Seven quantum particles joined as a network of 11 bonds: bounds from springs

Seven distinguishable particles of mass 1 move in the two-dimensional continuum at zero total momentum. They are bonded along 12, 14, 15, 23, 27, 34, 35, 36, 45, 46, 57, and H = Σpᵢ²/2mᵢ + Σ_bonds v(r), with ħ = 1. Bound the ground-state energy E for v = −1/r and v = r⁴.

Bounds are rounded outwards (lower ones down, upper ones up), and the constants in their formulas in the safe direction. Percentages come from the printed numbers.

If the kinetic energy is at least Σap², with each p conjugate to its bond, then E is at least the sum of the lowest levels e(a) of ap² + v. The naive split divides each particle's 1/2m equally among its bonds. Any springs kr²/2 on the bonds give a split that wastes nothing: if their ground state has ⟨r²⟩ = D on a bond, then a = kD²/2 and p = Σₗ⟨rₗ·r⟩pₗ/⟨r²⟩ (optimized Hall–Post). In the tables D, a and e are rounded down in turn, and sums count each bond of a row. For k = 1 the normal modes' z = ω² solve z⁶ − 22z⁵ + 194z⁴ − 874z³ + 2111z² − 2574z + 1225 = 0, and are 1.34, 2.37, 3.16, 3.89, 5.26, 5.99, so Σω = ΣD ≈ 11.2.
bonds | naive a | D | a
12 | 1/6 + 1/6 = 1/3 | 1.05063 | 0.55191
14 | 1/6 + 1/8 = 7/24 | 0.99372 | 0.49373
15 | 1/6 + 1/8 = 7/24 | 0.97822 | 0.47845
23 | 1/6 + 1/8 = 7/24 | 1.02322 | 0.52348
27 | 1/6 + 1/4 = 5/12 | 1.12305 | 0.63062
34 | 1/8 + 1/8 = 1/4 | 0.91212 | 0.41598
35 | 1/8 + 1/8 = 1/4 | 0.93897 | 0.44083
36 | 1/8 + 1/4 = 3/8 | 1.06839 | 0.57072
45 | 1/8 + 1/8 = 1/4 | 0.92762 | 0.43023
46 | 1/8 + 1/4 = 3/8 | 1.06941 | 0.57181
57 | 1/8 + 1/4 = 3/8 | 1.09953 | 0.60448

For v = −1/r, scaling gives e(a) = −1/a. The best springs obey k ∝ 1/D^(3/2), solved by iteration (0.06 s) and rounded.
bond | naive e | e at k = 1 | tuned k | D | a | e
12 | −3.000 | −1.812 | 0.68 | 1.2493 | 0.5306 | −1.885
14 | −3.429 | −2.026 | 0.85 | 1.0801 | 0.4958 | −2.017
15 | −3.429 | −2.091 | 0.86 | 1.0724 | 0.4945 | −2.023
23 | −3.429 | −1.911 | 0.73 | 1.1959 | 0.5220 | −1.916
27 | −2.400 | −1.586 | 0.53 | 1.4812 | 0.5813 | −1.721
34 | −4.000 | −2.404 | 1 | 0.9681 | 0.4686 | −2.135
35 | −4.000 | −2.269 | 0.95 | 1.0009 | 0.4758 | −2.102
36 | −2.667 | −1.753 | 0.67 | 1.2666 | 0.5374 | −1.861
45 | −4.000 | −2.325 | 0.99 | 0.9722 | 0.4678 | −2.138
46 | −2.667 | −1.749 | 0.67 | 1.2641 | 0.5353 | −1.869
57 | −2.667 | −1.655 | 0.57 | 1.4083 | 0.5652 | −1.770
Summing over bonds gives E ≥ −35.688 (naive), −21.581 (k = 1) and −21.437 (tuned k). Parabolas α + 1.21 kr²/2 that touch v lie above it, so envelope theory gives Σα + Σω ≤ −16.057 + 9.729 × √1.21, and E ≤ −5.355. A Gaussian with variances sD has ⟨H⟩ ≤ 2.4321/s − 12.795/√s, so E ≤ −16.828 at s = 0.145. Write it as exp(−ρ²/4s). Any function of this hyperradius ρ sees at most −0.81070∇² − 41.483/ρ in 12 dimensions, the operator that reproduces those terms, so E ≤ −17.542.
Thus −21.437 ≤ E ≤ −17.542. Relative to the best upper bound, the three splits fall short by 103%, 23% and 22%, and the envelope misses by 69%. Tuning the springs closes 4% of the gap left at k = 1.

For v = r⁴, scaling gives e(a) ≥ 2.34482 a^(2/3). The best springs obey k ∝ D, solved by iteration (0.06 s) and rounded.
bond | naive e | e at k = 1 | tuned k | D | a | e
12 | 1.127 | 1.57769 | 0.95 | 1.08146 | 0.55553 | 1.58458
14 | 1.031 | 1.46476 | 0.92 | 1.04024 | 0.49776 | 1.47272
15 | 1.031 | 1.43438 | 0.9 | 1.02466 | 0.47246 | 1.42239
23 | 1.031 | 1.52303 | 0.94 | 1.05724 | 0.52534 | 1.52663
27 | 1.308 | 1.72433 | 1 | 1.13170 | 0.64037 | 1.74206
34 | 0.930 | 1.30664 | 0.85 | 0.96480 | 0.39560 | 1.26361
35 | 0.930 | 1.35817 | 0.88 | 0.99079 | 0.43193 | 1.33983
36 | 1.219 | 1.61333 | 0.97 | 1.09502 | 0.58154 | 1.63366
45 | 0.930 | 1.33631 | 0.87 | 0.98250 | 0.41990 | 1.31484
46 | 1.219 | 1.61538 | 0.97 | 1.09664 | 0.58327 | 1.63690
57 | 1.219 | 1.67634 | 0.99 | 1.11450 | 0.61484 | 1.69544
Summing over bonds gives E ≥ 11.975 (naive), 16.63036 (k = 1) and 16.63266 (tuned k). Parabolas α + 2.73 kr²/2 that touch v lie below it, so envelope theory gives Σα + Σω ≥ −4.453 + 10.808 × √2.73, and E ≥ 13.404. A Gaussian with variances sD has ⟨H⟩ ≤ 2.7021/s + 97.775 s², so E ≤ 16.891 at s = 0.24. Functions of its hyperradius see at most −0.90070∇² + 0.58200 ρ⁴ in 12 dimensions, so E ≤ 16.812.
Thus 16.63266 ≤ E ≤ 16.812. Relative to the best upper bound, the three splits fall short by 29%, 1.1% and 1.1%, and the envelope misses by 20%. Tuning the springs closes 1% of the gap left at k = 1.